Conserved strings in a compass model in a field on an open chain of four sites

Each site has a spin ½ with Pauli matrices X, Y, Z, and a string is a product of these. Find the lowest eigenvalue E₀, and the next, of
  (a) H = −X₁X₂ − 3Z₂Z₃ − 3X₃X₄ − X₁ − X₂ − 2X₃ − 2X₄
  (b) H = X₁X₂ + 3Z₂Z₃ + X₃X₄ − X₁ − X₂ − X₃ − X₄
  (c) H = −3Z₁Z₂ + X₂X₃ − 3Z₃Z₄ − Z₁ − Z₂ − Z₃ − Z₄

Lower bounds are rounded down. Percentages come from the rounded numbers as printed.

(a) A sum Σ aP of mutually anticommuting strings squares to Σ a², so it is at least −√(Σ a²). Splitting the terms into such groups,
  −3Z₂Z₃ − 3X₃X₄ ≥ −√(9 + 9) = −3√2
  −X₁ − X₂ − X₁X₂ − 2X₃ − 2X₄ ≥ −7 (term by term)
and E₀ ≥ −7 − 3√2 ≥ −11.2427.

The independent strings q₁ = X₁, q₂ = X₄ and q₃ = X₂X₃ commute with each other and with every term, so each can be set to ±1. Since X₁X₂ = q₁·X₂, X₃X₄ = q₂q₃·X₂, X₃ = q₃·X₂, X₁ = q₁, X₄ = q₂,
  H = −q₁ − 2q₂ − 3Z₂Z₃ + (−q₁ − 3q₂q₃ − 1 − 2q₃)X₂.
Here Z₂Z₃ and X₂ anticommute. In a sector their sum is traceless, and gives a square root with either sign.

Each row is a sector. Its lowest level is the constant, if any, minus the length of each vector of coefficients.
q₁ q₂ q₃ | constant | coefficients of Z₂Z₃, X₂ | lowest level
+ + + | −3 | (−3, −7) | −3 − √58 ≈ −10.616
+ + − | −3 | (−3, 3) | −3 − 3√2 ≈ −7.243
+ − + | 1 | (−3, −1) | 1 − √10 ≈ −2.162
+ − − | 1 | (−3, −3) | 1 − 3√2 ≈ −3.243
− + + | −1 | (−3, −5) | −1 − √34 ≈ −6.831
− + − | −1 | (−3, 5) | −1 − √34 ≈ −6.831
− − + | 3 | (−3, 1) | 3 − √10 ≈ −0.162
− − − | 3 | (−3, −1) | 3 − √10 ≈ −0.162

Each choice of the q's and of the roots' signs holds one state. So E₀ = −3 − √58 ≈ −10.6158, with one state. The next level is −3 − 3√2, and the gap is −3√2 + √58 ≈ 3.3731. The first bound was 5.9% too low.

(b) Grouping the terms,
  3Z₂Z₃ + X₃X₄ ≥ −√(9 + 1) = −√10
  −X₁ − X₂ + X₁X₂ − X₃ − X₄ ≥ −5 (term by term)
and E₀ ≥ −5 − √10 ≥ −8.1623.

As before,
  H = −q₁ − q₂ + 3Z₂Z₃ + (q₁ + q₂q₃ − 1 − q₃)X₂.

q₁ q₂ q₃ | constant | coefficients of Z₂Z₃, X₂ | lowest level
+ + + | −2 | (3, 0) | −5
+ + − | −2 | (3, 0) | −5
+ − + | 0 | (3, −2) | −√13 ≈ −3.606
+ − − | 0 | (3, 2) | −√13 ≈ −3.606
− + + | 0 | (3, −2) | −√13 ≈ −3.606
− + − | 0 | (3, −2) | −√13 ≈ −3.606
− − + | 2 | (3, −4) | −3
− − − | 2 | (3, 0) | −1

Each choice of the q's and of the roots' signs holds one state. So E₀ = −5, with two states. The next level is −√13, and the gap is 5 − √13 ≈ 1.3944. The first bound was 63% too low.

(c) Grouping the terms,
  X₂X₃ − 3Z₃Z₄ ≥ −√(1 + 9) = −√10
  −Z₁ − Z₂ − 3Z₁Z₂ − Z₃ − Z₄ ≥ −7 (term by term)
and E₀ ≥ −7 − √10 ≥ −10.1623.

The independent strings q₁ = Z₁, q₂ = Z₄ and q₃ = Z₂Z₃ commute with each other and with every term, so each can be set to ±1. Since Z₁Z₂ = q₁·Z₂, Z₃Z₄ = q₂q₃·Z₂, Z₃ = q₃·Z₂, Z₁ = q₁, Z₄ = q₂,
  H = −q₁ − q₂ + X₂X₃ + (−3q₁ − 3q₂q₃ − 1 − q₃)Z₂.
Here X₂X₃ and Z₂ anticommute. In a sector their sum is traceless, and gives a square root with either sign.

q₁ q₂ q₃ | constant | coefficients of X₂X₃, Z₂ | lowest level
+ + + | −2 | (1, −8) | −2 − √65 ≈ −10.062
+ + − | −2 | (1, 0) | −3
+ − + | 0 | (1, −2) | −√5 ≈ −2.236
+ − − | 0 | (1, −6) | −√37 ≈ −6.083
− + + | 0 | (1, −2) | −√5 ≈ −2.236
− + − | 0 | (1, 6) | −√37 ≈ −6.083
− − + | 2 | (1, 4) | 2 − √17 ≈ −2.123
− − − | 2 | (1, 0) | 1

Each choice of the q's and of the roots' signs holds one state. So E₀ = −2 − √65 ≈ −10.0623, with one state. The next level is −√37, and the gap is 2 − √37 + √65 ≈ 3.9795. The first bound was 0.99% too low.